Casimir bounds for Fe₈ as a polyhedron of 10 triangles and 1 quadrilateral

All 8 sites are Fe³⁺ (s = 5/2). H = Σ J Sᵢ·Sⱼ over 17 bonds (model values, cm⁻¹):
J = 20 on the path 1–2–…–8, 1–5, 1–7, 2–4, 2–5, 2–7, 3–8, 4–8, 5–7, 5–8, 6–8
Bound E₀, the lowest of its 1,679,616 energies, by splitting H into solvable pieces.

Bounds are rounded outwards (lower ones down, upper ones up). Gaps, the slack and its shares come from the printed numbers.

If H is a sum of pieces, E₀ is at least the sum of their lowest eigenvalues. S(A) sums the spins on the sites A, so S(A)² = Σ s(s+1) + 2Σ Sᵢ·Sⱼ. Two such spins of sizes a and b, coupled to c (written a ⊗ b → c), have S(A)·S(B) = [c(c+1) − a(a+1) − b(b+1)]/2. Images are under (1 6)(2 8).

Minimizing each bond, E₀ ≥ −17×20×(5/2)×(5/2 + 1) = −2975. That would need S₅·S(1,2,4,6,7,8) = −6×8.75 = −52.5, below its minimum −40.

A star is a site with some of its neighbours. A linear program shares the couplings among stars:
  10 S₅·S(1,2,4,6,7,8) ≥ −10×(5/2)×(15 + 1) = −400
  10 S₂·S(1,3,4,5,7) ≥ −10×(5/2)×(25/2 + 1) = −337.5; likewise S₈·S(3…7)
  10 S₇·S(1,2,5,6,8) ≥ −10×(5/2)×(25/2 + 1) = −337.5
  10 S₄·S(2,3,5,8) ≥ −10×(5/2)×(10 + 1) = −275
  10 S₁·S(2,5,7) ≥ −10×(5/2)×(15/2 + 1) = −212.5; likewise S₆·S(5,7,8)
  10 S₃·S(2,4,8) ≥ −10×(5/2)×(15/2 + 1) = −212.5
Pairs in several pieces get their full J: 2×10 = 20 on 1–2, 1–5, 1–7, 2–3, 2–4, 2–5, 2–7, 3–4, 4–5, 5–7 (and pairs equivalent by symmetry). So E₀ ≥ −400 − 2×337.5 − 337.5 − 275 − 2×212.5 − 212.5 = −2325. No weights do better: ⟨Sᵢ·Sⱼ⟩ = −7.5 on 1–2, 1–7, 2–5, 5–8, 6–7, 6–8; −6.25 on 1–5, 2–3, 2–4, 2–7, 3–8, 4–5, 4–8, 5–6, 5–7, 7–8; −8.75 on 3–4 obeys all such inequalities at this energy. But it makes S(1,2,5,7)² = 35 + 2×(−3×7.5 − 3×6.25) = −47.5, below its minimum 0.

Adding triangles and tetrahedra:
  5 S(1,2,5,7)² ≥ 0; likewise S(5,6,7,8)²
  5 S(1,2,7)² ≥ 5×(1/2)×(3/2) = 3.75; likewise S(6,7,8)²
  5 S(2,3,4)² ≥ 5×(1/2)×(3/2) = 3.75; likewise S(3,4,8)²
  5 S(2,4,5)² ≥ 5×(1/2)×(3/2) = 3.75; likewise S(4,5,8)²
  10 S₃·S(2,8) ≥ −10×(5/2)×(5 + 1) = −150
  10 S₅·S(1,6) ≥ −10×(5/2)×(5 + 1) = −150
Pairs in several pieces get their full J: 2×10 = 20 on 1–2, 1–5, 1–7, 2–3, 2–4, 2–5, 2–7, 3–4, 4–5, 5–7 (and pairs equivalent by symmetry). Subtract the squares' s(s+1) terms, 130×8.75 = 1137.5. So E₀ ≥ 2×3.75 + 2×3.75 + 2×3.75 − 150 − 150 − 1137.5 = −1415. Bicliques such as S(2,8)·S(3,4,5,7) gain nothing.

S(A)², S(B)² and S(A)·S(B) commute, so mixed pieces are solvable too, bonded or not:
  15 S₁·S(2,5,7) + 5 S(2,5,7)² is least at 5/2 ⊗ 7/2 → 1: 15×(−11.25) + 5×15.75 = −90 [2 images]
  5 S(2,8)·S(4,5) − 7.5 S(2,8)² + 5 S(4,5)² is least at 5 ⊗ 3 → 2: 5×(−18) − 7.5×30 + 5×12 = −255
  20 S₃·S(2,4,8) + 5.2 S(2,4,8)² is least at 5/2 ⊗ 9/2 → 2: 20×(−13.75) + 5.2×24.75 = −146.3
  5 S₅·S(1,2,4) + 1.35 S(1,2,4)² is least at 5/2 ⊗ 9/2 → 2: 5×(−13.75) + 1.35×24.75 = −35.3375 [2 images]
  5 S₇·S(1,2,8) + 1.15 S(1,2,8)² is least at 5/2 ⊗ 9/2 → 2: 5×(−13.75) + 1.15×24.75 = −40.2875 [2 images]
  −2.3 S₁·S(4,8) + 0.95 S(4,8)² is least at 5/2 ⊗ 3 → 11/2: −2.3×7.5 + 0.95×12 = −5.85 [2 images]
  −0.4 S₁·S₄ ≥ −0.4×(5/2)×(5/2) = −2.5; likewise S₄·S₆
Pairs in several pieces get their full J: 15 + 2.7 + 2.3 = 20 on 1–2; 2.7 − 0.4 − 2.3 = 0 on 1–4; 15 + 5 = 20 on 1–5, 1–7; 2.3 − 2.3 = 0 on 1–8; 10.4 + 5 + 2.7 + 1.9 = 20 on 2–4; 10 + 2×5 = 20 on 2–5, 2–7, 4–5; 10.4 + 2×2.3 − 15 = 0 on 2–8; 2×10 = 20 on 5–7 (and pairs equivalent by symmetry). Subtract the squares' s(s+1) terms, 59.4×8.75 = 519.75. So E₀ ≥ −2×90 − 255 − 146.3 − 2×35.3375 − 2×40.2875 − 2×5.85 − 2×2.5 − 519.75 = −1269.

Any state's mean energy bounds E₀ from above. A collinear state with 3, 5, 7 down frustrates 1–2, 2–4, 4–8, 5–7, 6–8 and gives −12×125 + 5×125 = −875. In a coupled state Sᵢ acts as gᵢS(A) (projection theorem), with g = 1 at first. Joining A to B adds the energy K times the product S(A)·S(B), where K = Σ J gᵢgⱼ over the bonds between them:
  Align S(1,6) to 5: g = 1/2.
  Align S(2,8) to 5: g = 1/2.
  Align S(5,7) to 5: g = 1/2, inner bonds 20×6.25 = 125.
  S(2,8) with S₄, 5 ⊗ 5/2 → 9/2: product (24.75 − 30 − 8.75)/2 = −7, K = 2×20×(1/2) = 20, energy −140; g scales by (30 − 7)/24.75 = 92/99 and 7/99.
  S(2,4,8) with S₃, 9/2 ⊗ 5/2 → 2: product (6 − 24.75 − 8.75)/2 = −13.75, K = 2×20×(46/99) + 20×(7/99) = 20, energy −275; g scales by (24.75 − 13.75)/6 = 11/6 and −5/6.
  S(2,3,4,8) with S(5,7), 2 ⊗ 5 → 3: product (12 − 6 − 30)/2 = −12, K = 4×20×(1/2)×(23/27) + 20×(7/54)×(1/2) = 955/27, energy −3820/9; g scales by (6 − 12)/12 = −1/2 and 3/2.
  S(1,6) with S(2,3,4,5,7,8), 5 ⊗ 3 → 2: product (6 − 30 − 12)/2 = −18, K = 2×20×(−23/54)×(1/2) + 4×20×(1/2)×(3/4) = 580/27, energy −1160/3.
So E₀ ≤ 125 − 140 − 275 − 3820/9 − 1160/3 = −9910/9, with S = 2.

method | certified E₀ | relative gap to −1160.6
17 bonds | ≥ −2975.0 | 156%
+ 158 stars | ≥ −2325.0 | 100%
+ 14 triangles and tetrahedra | ≥ −1415.0 | 22%
+ 35 bicliques | ≥ −1415.0 | 22%
12 pieces as above | ≥ −1269.0 | 9.3%
best mixed pieces found (0.1 s) | ≥ −1204.2 | 3.8%
SDP, ⟨O†O⟩ ≥ 0 for O linear in the spins (18 moments, <0.1 s) | ≥ −1389.4 | 20%
SDP, O quadratic (244 moments, 0.1 s) | ≥ −1172.5 | 1.0%
collinear | ≤ −875.0 | 25%
coupled | ≤ −1101.1 | 5.1%
matrix-product state (80 multiplets kept, S = 2, 3 s) | ≤ −1160.6 | 0

Uncertified ⟨Sᵢ·Sⱼ⟩, averaged over images, in the matrix-product state (coupled state in brackets): 1.05 (3.83) on 1–2, −6.88 (−6.75) on 1–5, −5.02 (−6.75) on 1–7, −6.05 (−6.39) on 2–3, −3.74 (−3.50) on 2–4, −2.45 (−5.11) on 2–5, −5.82 (−5.11) on 2–7, −0.84 (−0.97) on 3–4, −4.33 (−0.78) on 4–5, 4.95 (6.25) on 5–7. The last split's slack, −1160.6 + 1269 = 108.4, divides among its pieces by how far their means in that state (from unrounded correlations) exceed their minima:
piece | mean | minimum | share with images
15 S₁·S(2,5,7) + 5 S(2,5,7)² | −64.6 | −90 | 47%
5 S₅·S(1,2,4) + 1.35 S(1,2,4)² | −28.3 | −35.3375 | 13%
5 S₇·S(1,2,8) + 1.15 S(1,2,8)² | −33.5 | −40.2875 | 13%
5 S(2,8)·S(4,5) − 7.5 S(2,8)² + 5 S(4,5)² | −241.7 | −255 | 12%
20 S₃·S(2,4,8) + 5.2 S(2,4,8)² | −136 | −146.3 | 10%
−2.3 S₁·S(4,8) + 0.95 S(4,8)² | −3.5 | −5.85 | 4%
−0.4 S₁·S₄ | −1.74 | −2.5 | 1%